Order of two Bloch levels at Γ in a tetragonal lattice with space group P4₁2₁2

A particle in the infinite continuum has H = −∇² + V, with

V = 2.5 C₁ − 2 C₂
C₁ = sin(x + y) cos z − sin(x − y) sin z
C₂ = sin(2x + y) cos z + sin(2x − y) sin z + sin(x + 2y) cos z + sin(x − 2y) sin z

The coordinates are the phases bᵢ·r of the cell's reciprocal basis, so ∇² = ∂x² + ∂y² + 1.5∂z², with energies in units of ħ²b₁²/2m. Reciprocal vectors G = (h, j, l) have integer entries, and |G|² = h² + j² + 1.5l².

At Bloch vector k = (0, 0, 0), sector A is odd under (x, y, z) → (−x, −y, z + π) and (−x + π, y + π, −z + π/2). Sector B is odd under (−x + π, y + π, −z + π/2) and (−y + π, x + π, z + π/2). Bound their lowest levels, E_A and E_B, and Δ = E_B − E_A.

Bounds are rounded outwards (lower ones down, upper ones up), and each term in a sum's upper bound is rounded up. Percentages, and bounds on Δ for this V, come from the printed numbers.

Term by term V ≥ −(2.5×2 + 2×4) = −13, and subdividing the cell proves V ≥ v = −6.24.

Sector A has symmetrized waves of kinetic energy 1, 1.5, 2, …, of which seven are needed.

function | kinetic energy t | mean square
f₁ = sin y | 1 | 1/2
f₂ = cos x cos z + cos x sin z | 2.5 | 1/2
f₃ = cos(x + y) cos z − cos(x − y) sin z | 3.5 | 1/2
f₄ = cos 2x cos z − cos 2x sin z | 5.5 | 1/2
f₅ = cos(x + 2y) cos z + cos(x − 2y) sin z | 6.5 | 1/2
f₆ = cos(2x + 2y) cos z − cos(2x − 2y) sin z | 9.5 | 1/2
f₇ = cos(x + 3y) cos z − cos(x − 3y) sin z | 11.5 | 1/2

C₁f₁ = (1/2) f₂ − (1/2) f₅
C₂f₁ = (1/2) f₃ + (1/2) f₄ − (1/2) f₆ − (1/2) f₇
Vf₁ = 1.25 f₂ − f₃ − f₄ − 1.25 f₅ + f₆ + f₇

So f₁ has energy θ = 1, and squared couplings (after normalization) w₂ = 1.25² = 1.5625, w₃ = 1² = 1, w₄ = 1² = 1, w₅ = 1.25² = 1.5625, w₆ = 1² = 1 and w₇ = 1² = 1. Orthogonal to f₁, H ≥ t + v ≥ 1.5 − 6.24 = −4.74. By the Schur complement, any E below −4.74 with Σ w/(t + v − E) ≤ θ − E is a lower bound. At E = −4.75 the sum is 1.5625/1.01 + 1/2.01 + 1/4.01 + 1.5625/5.01 + 1/8.01 + 1/10.01 ≤ 1.548 + 0.498 + 0.250 + 0.312 + 0.125 + 0.100 = 2.833, and θ − E = 5.75, so E_A ≥ −4.75. Temple's inequality gives nothing from f₁, since −4.74, the bound on the sector's second level, doesn't exceed θ. V averages 0 in f₂, so f₁ + u f₂ has energy (1 + 2.5 u + 2.5 u²)/(1 + u²), and u = −0.57 gives E_A ≤ 0.30.

Sector B starts at t = 1, 2, 2.5, …, of which seven are needed.

function | t | mean square
g₁ = cos x + cos y | 1 | 1
g₂ = sin x cos z − sin x sin z + sin y cos z + sin y sin z | 2.5 | 1
g₃ = sin(x + y) cos z + sin(x − y) sin z | 3.5 | 1/2
g₄ = sin 2x cos z + sin 2x sin z + sin 2y cos z − sin 2y sin z | 5.5 | 1
g₅ = sin(2x + y) cos z − sin(2x − y) sin z + sin(x + 2y) cos z − sin(x − 2y) sin z | 6.5 | 1
g₆ = sin(2x + 2y) cos z + sin(2x − 2y) sin z | 9.5 | 1/2
g₇ = sin(3x + y) cos z + sin(3x − y) sin z + sin(x + 3y) cos z + sin(x − 3y) sin z | 11.5 | 1

C₁g₁ = (1/2) g₂ + (1/2) g₅
C₂g₁ = g₃ + (1/2) g₄ + g₆ + (1/2) g₇
Vg₁ = 1.25 g₂ − 2 g₃ − g₄ + 1.25 g₅ − 2 g₆ − g₇

Here θ = 1, and w₂ = 1.25² = 1.5625, w₃ = 2²/2 = 2, w₄ = 1² = 1, w₅ = 1.25² = 1.5625, w₆ = 2²/2 = 2 and w₇ = 1² = 1. E must stay below 2 − 6.24 = −4.24. At E = −4.27 the sum is 1.5625/0.53 + 2/1.53 + 1/3.53 + 1.5625/4.53 + 2/7.53 + 1/9.53 ≤ 2.949 + 1.308 + 0.284 + 0.345 + 0.266 + 0.105 = 5.257, and θ − E = 5.27, so E_B ≥ −4.27. Temple fails, as −4.24 ≤ θ. V averages 0 in g₂, so g₁ + u g₂ has energy (1 + 2.5 u + 2.5 u²)/(1 + u²), and u = −0.57 gives E_B ≤ 0.30.

So far −4.57 ≤ Δ ≤ 5.05, which leaves the order open. Now let P project on a sector's n functions of least kinetic energy, listed above or not. Ritz's upper bound ignores the rest. Schur's lower bound keeps the couplings to them, but lowers V to −6.24 among them. Aronszajn's lowers W = V + 6.24 ≥ 0 to WP(PWP)⁻¹PW, and also bounds the second level, which Temple's inequality needs.

sector | n | Ritz (upper) | Schur | Aronszajn | Temple | (upper − best lower)/splitting | time
A | 1 | 1.00 | −4.75 | −4.75 | no bound | 4296% | 4 ms
A | 3 | 0.48 | −4.26 | −3.83 | no bound | 3220% | 4 ms
A | 7 | −0.06 | −2.97 | −2.33 | no bound | 1696% | 5 ms
A | 16 | −0.33 | −1.30 | −1.09 | no bound | 568% | 5 ms
A | 38 | −0.69 | −0.83 | −0.81 | −5.02 | 90% | 10 ms
A | 87 | −0.7688 | −0.7768 | −0.7763 | −1.1823 | 5.6% | 25 ms
A | 193 | −0.77488 | −0.77514 | −0.77513 | −0.79693 | 0.19% | 0.1 s
A | 273 | −0.775074 | −0.775105 | −0.775104 | −0.778365 | 0.022% | 0.2 s
B | 1 | 1.00 | −4.27 | −4.25 | no bound | 3922% | 3 ms
B | 3 | 0.15 | −3.44 | −2.99 | no bound | 2346% | 4 ms
B | 7 | −0.33 | −1.78 | −1.41 | no bound | 807% | 3 ms
B | 16 | −0.76 | −1.02 | −0.99 | −2.52 | 172% | 3 ms
B | 38 | −0.889 | −0.917 | −0.914 | −1.200 | 19% | 6 ms
B | 84 | −0.90845 | −0.90904 | −0.90901 | −0.92156 | 0.42% | 16 ms
B | 187 | −0.9089407 | −0.9089431 | −0.9089430 | −0.9090334 | 0.0017% | 70 ms

Hence −0.1338690 ≤ Δ ≤ −0.1338367, and B is lower. The table's percentages take the splitting as 0.13385285. Among all the levels at this k (uncertified), E_A is shared by bands 3 and 4 and E_B is band 2.

First-order perturbation theory gives Δ = 0, missing the splitting. Second order gives 1 − 1.5625/1.5 − 1/2.5 − 1/4.5 − 1.5625/5.5 − 1/8.5 − 1/10.5 ≈ −1.161 for A, which is provably too low, by about 288% of |Δ|. For B it gives 1 − 1.5625/1.5 − 2/2.5 − 1/4.5 − 1.5625/5.5 − 2/8.5 − 1/10.5 ≈ −1.679, which is provably too low, by about 575% of |Δ|.

With λV in place of V, the two unrounded second-order sums predict Δ ≈ −0.5176 λ².

λ | predicted | certified Δ
−1 | −0.518 | [−0.134, −0.133]
0.25 | −0.0324 | [−0.0303, −0.0302]
0.5 | −0.129 | [−0.0959, −0.0958]
1 | −0.518 | [−0.134, −0.133]
2 | −2.07 | [−0.0667, −0.0653]
4 | −8.28 | [−0.033, −0.001]